Magnetization steps of spins 1 on a triakis octahedron

All 14 sites have spin s = 1. H = Σ J Sᵢ·Sⱼ over 36 bonds:
J = 1 on the path 1–2–…–13, 1–4, 1–12, 2–4, 2–6, 2–7, 2–8, 2–12, 2–14, 3–6, 4–6, 4–10, 4–12, 4–13, 5–10, 6–8, 6–9, 6–10, 8–10, 8–11, 8–12, 8–14, 10–12, 10–13, 12–14
Bound the lowest energy E(S) of each total spin. With M the total Sᶻ, which M are provably the ground state's in H − hM?

Bounds on E(S) are rounded outwards (lower ones down, upper ones up). Gaps, steps and percentages come from the printed numbers.

The polarized state has E(14) = 36×1 = 36. A magnon Σ uᵢS⁻ᵢ lowers this by ε if εuᵢ = Σⱼ J sⱼ(uᵢ − uⱼ). Here Σⱼ J sⱼ is 3 on {1,3,5,7,9,11,13,14} and 8 on {2,4,6,8,10,12}, which leads to ε(ε − 3)⁴(ε − 7)(ε − 10)²(ε² − 11ε + 20)³ = 0. The largest ε is 10 (2-fold). With each spin split into 2s spins 1/2, magnons are bosons whose hard cores and SᶻSᶻ repulsion (J > 0) only raise the energy, so E(14 − k) ≥ 36 − 10k, and ε is the saturation field. A mode with this ε has u = 1 on {2,10} and −1 on {4,8}, and 0 elsewhere.

For S = 6, split H − 4M into solvable pieces and their symmetry images, whose minima add up to a lower bound. S(A) sums the spins on the sites A, and a ⊗ b → c gives the sizes of two spins and of their sum. M′ is a piece's own M:
  (1/3) S₂·S(1,7) − (2/3)M′ is least at 1 ⊗ 2 → 1: (1/3)×(−3) − (2/3)×1 = −5/3 [12 images]
  (1/18) S₂·S(1,3,7) − (1/6)M′ is least at 1 ⊗ 3 → 2: (1/18)×(−4) − (1/6)×2 = −5/9 [24 images]
  (1/4) S(1,2,4,12)² − (1/2)M′ is least at spin 0: (1/4)×0 − (1/2)×0 = 0 [8 images]
Bonds in several pieces get their full J: 1/2 + 1/3 + 3×1/18 = 1 on 1–2; 2×1/2 = 1 on 2–4 (and bonds equivalent by symmetry). The pieces' fields total 3×2/3 + 1/2 + 9×1/6 = 4 on 1, 3, 5, 7, 9, 11, 13, 14; 2×2/3 + 4×1/2 + 4×1/6 = 4 on 2, 4, 6, 8, 10, 12. Subtract the squares' s(s+1) terms, 16. The sum is −12×5/3 − 24×5/9 − 16 = −148/3, so at M = S, E(S) ≥ −148/3 + 4S.

A moment bound minimizes ⟨H⟩ requiring only ⟨O†O⟩ ≥ 0 for spin polynomials O of a given degree (at degree 3, scalars and vectors on connected sites), and that S² acts as S(S+1) in the moments used. From degree 2 it also uses two facts about a sector's lowest state: ⟨[H, Sᵢ·Sⱼ×Sₖ]⟩ = 0, and ⟨[O, [H, O]]⟩ ≥ 0 for O = Σ c Sᵢ·Sⱼ. At S = 6 the sizes are 7 (<0.1 s), 145 (0.2 s) and 1351 (6 s) moments. Certified bounds on E(S), with the pieces retuned for each S:
S | multiplets | magnons ≥ | pieces ≥ | degree 1 ≥ | degree 2 ≥ | degree 3 ≥ | trial ≤
13 | 13 | 26.000 | 25.500 | 2.684 | 25.881 | 25.999 | 26.000
12 | 91 | 16.000 | 15.000 | −4.655 | 16.748 | 16.917 | 16.923
11 | 441 | 6.000 | 6.350 | −10.993 | 8.597 | 8.771 | 8.816
10 | 1638 | −4.000 | −2.200 | −16.330 | 1.425 | 1.514 | 1.553
9 | 4914 | −14.000 | −9.600 | −20.666 | −4.773 | −4.615 | −4.535
8 | 12,285 | −24.000 | −15.667 | −24.001 | −9.996 | −9.779 | −9.682
7 | 26,091 | −34.000 | −21.334 | −26.333 | −14.054 | −13.768 | −13.595
6 | 47,619 | −44.000 | −25.334 | −27.661 | −17.086 | −16.829 | −16.680
5 | 75,075 | −54.000 | −29.334 | −28.001 | −19.236 | −18.787 | −18.410
4 | 102,102 | −64.000 | −31.000 | −28.001 | −20.571 | −20.025 | −19.745
3 | 118,482 | −74.000 | −31.000 | −28.001 | −21.175 | −20.594 | −19.983
2 | 113,841 | −84.000 | −31.000 | −27.918 | −21.092 | −20.574 | −20.227
1 | 83,097 | −94.000 | −31.000 | −27.792 | −20.635 | −20.126 | −19.161
0 | 30,537 | −104.000 | −31.000 | −27.713 | −20.264 | −19.752 | −19.288

Relative to the spectrum's width, about 36 + 20.227 = 56.227, the worst gaps to the trial energies are 151% for magnons (at S = 0), 21% for pieces (at S = 1), 41% for degree 1 (at S = 13), 2.6% for degree 2 (at S = 1) and 1.7% for degree 3 (at S = 1).

M = S is lowest wherever its trial energy − hS is below the lower bound − hS′ of every other spin S′. That proves these steps below saturation:
  M = 4 between h = −19.745 + 20.594 = 0.849 and −18.787 + 19.745 = 0.958
  M = 6 between h = −16.68 + 18.787 = 2.107 and −13.768 + 16.68 = 2.912
  M = 7 between h = −13.595 + 16.829 = 3.234 and −9.779 + 13.595 = 3.816
  M = 8 between h = −9.682 + 13.768 = 4.086 and −4.615 + 9.682 = 5.067
  M = 9 between h = −4.535 + 9.779 = 5.244 and 1.514 + 4.535 = 6.049
  M = 10 between h = 1.553 + 4.615 = 6.168 and 8.771 − 1.553 = 7.218
  M = 11 between h = 8.816 − 1.514 = 7.302 and 16.917 − 8.816 = 8.101
  M = 12 between h = 16.923 − 8.771 = 8.152 and 26 − 16.923 = 9.077
  M = 13 between h = 26 − 16.917 = 9.083 and 36 − 26 = 10
The widest of these, at 5/7 of the full M, spans 11% of the saturation field. With the upper and lower bounds swapped, the same test shows that S = 0 and 1 are never lowest at any h ≥ 0. The table leaves M = 2, 3 and 5 undecided.